Where are the electrons of Ag⁴²⁺?

Ag⁴²⁺ (boron-like silver) has 5 electrons and a fixed nucleus, with H = Σᵢ(−½∇ᵢ² − 47/rᵢ) + W (continuum, nonrelativistic, atomic units), where W sums 1/rᵢⱼ over 10 pairs. Let n count the electrons within R of the nucleus. Bound ⟨n⟩ in an exact ground state, of energy E, for R = 0.056 and 0.14 bohr.

Bounds are rounded outwards (lower ones down, upper ones up). The gap and percentages come from the printed numbers.

The Hartree–Fock determinant 1s² 2s² 2p ²P° gives E ≤ −2929.3. So for any number t, a lower bound L on H + tn gives, in the ground state, t⟨n⟩ ≥ L − E ≥ L + 2929.3. Smearing the 5 electrons to Gaussians of width s lowers their repulsion, and their difference from a screening charge (charges q shaped like exp(−r²/a²)) has a positive Coulomb energy. Dropping that square gives Onsager's inequality W ≥ Σᵢu(rᵢ) − D, with u(r) = maxₛ[Σq erf(r/√(a² + s²))/r − 1/(√(2π)s)] and D = ΣΣqq′/√(π(a² + a′²)). That leaves independent electrons, whose lowest levels we add up. At t = 0, (q, a) = (1.87, 0.036), (3.03, 0.12) gives D ≤ 120.31 (the unrounded sum of self-energies near 38.8, 30.5 and a cross term near 51.0). At a few radii, with one term for each Gaussian and the smeared electron's self-energy last, adding the terms as rounded:

r | best s | u(r) | screened charge 47 − ru
0.02 | 0.027 | 44.0 + 27.6 − 14.8 = 56.8 | 45.9
0.05 | 0.038 | 30.8 + 25.8 − 10.5 = 46.1 | 44.7
0.1 | 0.063 | 17.7 + 21.3 − 6.3 = 32.7 | 43.7
0.2 | 0.12 | 9.1 + 13.7 − 3.3 = 19.5 | 43.1

Lower bounds on the filled levels of −½∇² − 47/r + u are 1s² −1052.05, 2s² −246.65, 2p −243.05, so E ≥ −2840.45 − 120.31 ≥ −2960.8. That gap, 31.5 or 1.1% of the upper bound's size, gets divided by t, so t can't be small, while a large t distorts the atom.

The term tn is a barrier of radius R for t > 0, which bounds the count from below, and a well for t < 0, which bounds it from above. The screening is refitted each time. The table has the best t of a round series, and, if that gives information, a smaller and a larger one.

R | t | L | count
0.056 | 150 | −2665.2 | ≥ 1.76
0.056 | 300 | −2381.0 | ≥ 1.82
0.056 | 700 | −1712.7 | ≥ 1.73
0.056 | −100 | −3172.2 | ≤ 2.43
0.056 | −200 | −3403.9 | ≤ 2.38
0.056 | −500 | −4195.4 | ≤ 2.54
0.14 | 50 | −2769.7 | ≥ 3.19
0.14 | 100 | −2594.8 | ≥ 3.34
0.14 | 200 | −2298.7 | ≥ 3.15
0.14 | −70 | −3261.0 | ≤ 4.74
0.14 | −150 | −3628.2 | ≤ 4.66
0.14 | −300 | −4339.0 | ≤ 4.70

For the barrier of height 300 and radius 0.056, (q, a) = (1.82, 0.039), (3.08, 0.13) gives D ≤ 109.60 and, per electron, the lower bounds 1s² −795.75, 2s² −230.20, 2p −219.45, so H + tn ≥ −2271.35 − 109.60 ≥ −2381.0. Hence ⟨n⟩ ≥ (−2381.0 + 2929.3)/300 ≥ 1.82.

For the well of depth 200 and radius 0.056, (q, a) = (2.14, 0.036), (2.8, 0.1) gives D ≤ 145.65 and, per electron, the lower bounds 1s² −1225.15, 2p³ −269.30, so H + tn ≥ −3258.20 − 145.65 ≥ −3403.9. Hence ⟨n⟩ ≤ (−3403.9 + 2929.3)/(−200) ≤ 2.38.

Taking the best rows, and that the count lies between 0 and 5:

R | subshells with ⟨r⟩ < R | determinant's count | certified count | enclosed charge 47 − ⟨n⟩
0.056 | 1s | 2.00 | 1.82 to 2.38 | 44.62 to 45.18
0.14 | 1s 2s 2p | 3.94 | 3.34 to 4.66 | 42.34 to 43.66

The intervals span 28% and 34% of the determinant's counts. On average at most 1.66 electrons lie beyond 0.14 bohr, and at least 0.34 do.